Which solvable potential comes closest to a potential that changes its power?

In the continuum in three dimensions, H = −∇² + V(r) (ħ = 1, mass ½), with V(r) = 0.5(1 + r²)^(1/4). With n radial nodes, bound the levels (n = 0, ℓ = 0), (n = 0, ℓ = 1), (n = 1, ℓ = 0) and (n = 0, ℓ = 2) by pointwise comparison with solvable potentials. Errors, in brackets, are relative to the kinetic energy.

Bounds are rounded outwards (lower ones down, upper ones up). Errors and the gap come from the printed numbers.

Let U be V plus the centrifugal term. If U − W ≥ c everywhere, min–max puts each level above c plus W's level, and U − W ≤ c puts it below. Each c is proved in interval arithmetic, for rounded parameters. Only some of the forms tried are listed. On each side the last is the best, leaving aside any that barely improves on a simpler one. Errors are measured from the middle of the node count's interval.

For n = 0, ℓ = 0, U = 0.5(1 + r²)^(1/4), and a validated node count gives 1.0863 < E < 1.0864, with a kinetic energy near 0.194.
- The Coulomb form, W = s(s − 1)/r² − b/r, has the level −b²/(2n + 2s)². With s = 1 and b = 0.835: W = −0.835/r and U − W ≥ 1.1541, tightest at r ≈ 2.4. Adding −(0.835/2)² ≈ −0.1743 gives E ≥ 0.979 (55%).
- The Pöschl–Teller form, W = α²s(s − 1)/sinh²(αr) − α²b(b + 1) sech²(αr), has the level −α²(b − s − 2n)² if b > s + 2n. With α = 0.25, s = 0.96 and b = 2.98: W = −0.0024/sinh²(0.25r) − 0.741275 sech²(0.25r) and U − W ≥ 1.3283, tightest at r ≈ 1.1 and 4.0. Adding −(0.25·2.02)² ≈ −0.2550 gives E ≥ 1.073 (6.9%).
- From below, the search found no gain from moving s away from 1 in the Coulomb form.
- The oscillator form, W = s(s − 1)/r² + b²r², has the level b(4n + 2s + 1). With s = 1 and b = 0.14: W = 0.0196r² and U − W ≤ 0.7151, tightest at r ≈ 3.3. Adding 0.14·3 ≈ 0.4200 gives E ≤ 1.136 (26%).
- The trigonometric Rosen–Morse form, W = s(s − 1)α²/sin²(αr) − bα cot(αr), has the level −b²/(2n + 2s)² + α²(n + s)² inside a wall at π/α. With α = 0.34, s = 1.38 and b = 0.999: W = 0.06062064/sin²(0.34r) − 0.33966 cot(0.34r) and U − W ≤ 1.0268, tightest at r ≈ 1.3 and 4.5. Adding 0.4692² − (0.999/2.76)² ≈ 0.0891 gives E ≤ 1.116 (15%).
- From above, the search found no gain from moving s away from 1 in the oscillator form.
The gap is 22%. This is how far the two best curves lie from U:
r | 0.79 | 1.7 | 2.9 | 4.6 | 6.6
probability inside r | 2% | 16% | 49% | 85% | 98%
Pöschl–Teller, below | 0.0100 | 0.0084 | 0.0076 | 0.0033 | 0.0656
trigonometric Rosen–Morse, above | 0.0891 | 0.0070 | 0.0134 | 0.0003 | 0.1050

For n = 0, ℓ = 1, U = 0.5(1 + r²)^(1/4) + 2/r², and a validated node count gives 1.33710 < E < 1.33711, with a kinetic energy near 0.255.
- Coulomb, with s = 2 and b = 1.97: W = 2/r² − 1.97/r and U − W ≥ 1.5076, tightest at r ≈ 4.1. Adding −(1.97/4)² ≈ −0.2426 gives E ≥ 1.265 (28%).
- Pöschl–Teller, with α = 0.15, s = 1.84 and b = 5.89: W = 0.034776/sinh²(0.15r) − 0.91309725 sech²(0.15r) and U − W ≥ 1.70015, tightest at r ≈ 2.6 and 6.0. Adding −(0.15·4.05)² ≈ −0.36906 gives E ≥ 1.3310 (2.4%).
- Oscillator, with s = 2 and b = 0.107: W = 2/r² + 0.011449r² and U − W ≤ 0.8434, tightest at r ≈ 4.8. Adding 0.107·5 ≈ 0.5350 gives E ≤ 1.379 (16%).
- Trigonometric Rosen–Morse, with α = 0.21, s = 2.55 and b = 2.2: W = 0.17430525/sin²(0.21r) − 0.462 cot(0.21r) and U − W ≤ 1.24484, tightest at r ≈ 2.6 and 6.0. Adding 0.5355² − (2.2/5.1)² ≈ 0.10068 gives E ≤ 1.3456 (3.3%).

For n = 1, ℓ = 0, U = 0.5(1 + r²)^(1/4), and a validated node count gives 1.4834 < E < 1.4835, with a kinetic energy near 0.284.
- Pöschl–Teller, with α = 0.16, s = 0.92 and b = 5.97: W = −0.00188416/sinh²(0.16r) − 1.06523904 sech²(0.16r) and U − W ≥ 1.7007, tightest at r ≈ 1.2 and 7.3. Adding −(0.16·3.05)² ≈ −0.2381 gives E ≥ 1.462 (7.6%).
- Oscillator, with s = 1 and b = 0.0881: W = 0.00776161r² and U − W ≤ 0.9548, tightest at r ≈ 6.3. Adding 0.0881·7 ≈ 0.6167 gives E ≤ 1.572 (31%).
- Trigonometric Rosen–Morse, with α = 0.22, s = 1.64 and b = 1.72: W = 0.05080064/sin²(0.22r) − 0.3784 cot(0.22r) and U − W ≤ 1.295, tightest at r ≈ 1.4 and 7.8. Adding 0.5808² − (1.72/5.28)² ≈ 0.2312 gives E ≤ 1.527 (15%).

For n = 0, ℓ = 2, U = 0.5(1 + r²)^(1/4) + 6/r², and a validated node count gives 1.53616 < E < 1.53617, with a kinetic energy near 0.300.
- Coulomb, with s = 3 and b = 3.23: W = 6/r² − 3.23/r and U − W ≥ 1.7693, tightest at r ≈ 5.6. Adding −(3.23/6)² ≈ −0.2898 gives E ≥ 1.479 (19%).
- Pöschl–Teller, with α = 0.11, s = 2.72 and b = 8.78: W = 0.05660864/sinh²(0.11r) − 1.03900764 sech²(0.11r) and U − W ≥ 1.97704, tightest at r ≈ 4.1 and 7.7. Adding −(0.11·6.06)² ≈ −0.44436 gives E ≥ 1.5326 (1.2%).
- Oscillator, with s = 3 and b = 0.0878: W = 6/r² + 0.00770884r² and U − W ≤ 0.9569, tightest at r ≈ 6.3. Adding 0.0878·7 ≈ 0.6146 gives E ≤ 1.572 (12%).
- Trigonometric Rosen–Morse, with α = 0.15, s = 3.81 and b = 3.74: W = 0.24088725/sin²(0.15r) − 0.561 cot(0.15r) and U − W ≤ 1.45476, tightest at r ≈ 3.9 and 7.8. Adding 0.5715² − (3.74/7.62)² ≈ 0.08571 gives E ≤ 1.5405 (1.4%).

By these comparisons, the step from (n = 0, ℓ = 1) up to (n = 1, ℓ = 0) is between 0.116 and 0.196, which proves their order.